Quantum Max Cut on a graph with 7 vertices and 15 edges

On 7 qubits, hᵢⱼ = (1 − SWAPᵢⱼ)/2 projects on a singlet. Bound the top eigenvalue λ of Σ hᵢⱼ over the 15 edges 1–2, 1–5, 1–6, 2–3, 2–4, 2–5, 2–7, 3–4, 3–6, 4–5, 4–6, 4–7, 5–6, 5–7, 6–7.

Bounds are rounded outwards (lower ones down, upper ones up). Percentages come from the printed bounds, and the share of λ that the matching achieves is rounded down.

Any state's score bounds λ from below. A maximum cut, {1,3,5,7} | {2,4,6}, misses 1–5, 2–4, 4–6, 5–7, and scores 11/2 as a product state. Singlets on the matching 1–6, 2–7, 3–4 leave 1/4 on the other edges, and score 3 + 12/4 = 6.

From above, a star of d edges has Σh ≤ (d+1)/2, so the positive parts of 2⟨h⟩ − 1 form a fractional matching. Its dual, yᵢ + yⱼ ≥ 1 with y = 1/2 on every vertex, gives λ ≤ (15 + 3.5)/2 = 9.25.

Squares of Hermitian operators are nonnegative, and expand by h² = h and {hᵢⱼ, hᵢₖ} = (hᵢⱼ + hᵢₖ − hⱼₖ)/2. Images are under the 4 symmetries generated by (1 3)(4 5) and (2 6).
  (2 − (h₁₂ + h₁₅ + h₁₆))² = 4 − 2(h₁₂ + h₁₅ + h₁₆) − 0.5(h₂₅ + h₂₆ + h₅₆), weight 56, 2 images
  (8 − 3(h₁₂ + h₂₃ + h₂₄ + h₂₅) − 4h₂₇)² = 64 − 19.5(h₁₂ + h₂₃ + h₂₄ + h₂₅) − 24h₂₇ − 4.5(h₁₃ + h₁₄ + h₁₅ + h₃₄ + h₃₅ + h₄₅) − 6(h₁₇ + h₃₇ + h₄₇ + h₅₇), weight 6, 2 images
  (6 − 3(h₁₅ + h₄₅ + h₅₇) − 2(h₂₅ + h₅₆))² = 36 − 12(h₁₅ + h₄₅ + h₅₇) − 9(h₂₅ + h₅₆) − 3(h₁₂ + h₁₆ + h₂₄ + h₂₇ + h₄₆ + h₆₇) − 4.5(h₁₄ + h₁₇ + h₄₇) − 2h₂₆, weight 7, 2 images
  (2 − (h₂₇ + h₄₇ + h₅₇ + h₆₇))² = 4 − 1.5(h₂₇ + h₄₇ + h₅₇ + h₆₇) − 0.5(h₂₄ + h₂₅ + h₂₆ + h₄₅ + h₄₆ + h₅₆), weight 42
The weighted sum is ≥ 0, with constant 2×56×4 + 2×6×64 + 2×7×36 + 42×4 = 1888. Dropping non-edges, each coefficient of −h should reach 250:
  1–2, 1–6, 2–3, 3–6: 56×2 + 6×19.5 + 7×3 = 250
  1–5, 3–4: 56×2 + 2×6×4.5 + 7×12 = 250
  2–4, 2–5, 4–6, 5–6: 56×0.5 + 6×19.5 + 7×3 + 7×9 + 42×0.5 = 250
  2–7, 6–7: 6×24 + 2×7×3 + 42×1.5 = 249, short by 1 each
  4–5: 2×6×4.5 + 2×7×12 + 42×0.5 = 243, short by 7
  4–7, 5–7: 2×6×6 + 7×4.5 + 7×12 + 42×1.5 = 250.5
Since h ≤ 1, λ ≤ (1888 + 9)/250 = 7.588.

Diagonalization certifies 7.15138 ≤ λ ≤ 7.15139. Measured from the lower end, the stars are 29% off and these squares 6.1%. At level k of a hierarchy, a semidefinite program finds the best sum of squares of degree-k polynomials in Paulis or swaps:
  Pauli level 1 (10 moments): λ ≤ 9.3577, 31% off
  swap level 1 (47 moments): λ ≤ 7.2283, 1.1% off
  Pauli level 2 (47 moments): λ ≤ 7.1907, 0.55% off
  swap level 2 (81 moments, 0.4 s): λ ≤ 7.15139, <0.001% off

Uncertified ⟨h⟩ at swap level 1 (in brackets, the top eigenstate), for one edge of each symmetry class: 0.59 (0.63) on 1–2, 0.56 (0.39) on 1–5, 0.25 (0.28) on 2–4, 0.66 (0.67) on 2–7, 0.76 (0.92) on 4–5, 0.32 (0.23) on 4–7. The relaxation puts 7.743 on the 21 pairs within {1…7}, where a total spin ≥ 1/2 allows (7 − 1)(7 + 3)/8 = 7.5. That constraint alone gives 7.15139, closing over 99% of the gap.

Total spin 7/2 scores 0. For each lower total spin S, the top eigenvalue, and its bound from swap level 1 with ⟨hS²⟩ = S(S+1)⟨h⟩ imposed:
  S = 5/2, irrep [6,1], dimension 7 − 1 = 6: 3.5; bound 3.501
  S = 3/2, irrep [5,2], dimension 21 − 7 = 14: 6; bound 6.001
  S = 1/2, irrep [4,3], dimension 35 − 21 = 14: x/2 ≈ 7.151, where x² − 25x + 153 = 0; bound 7.152
Only S = 1/2 has a bound reaching λ.

By the printed squares alone, the matching achieves 6/7.588 ≥ 79.0% of λ.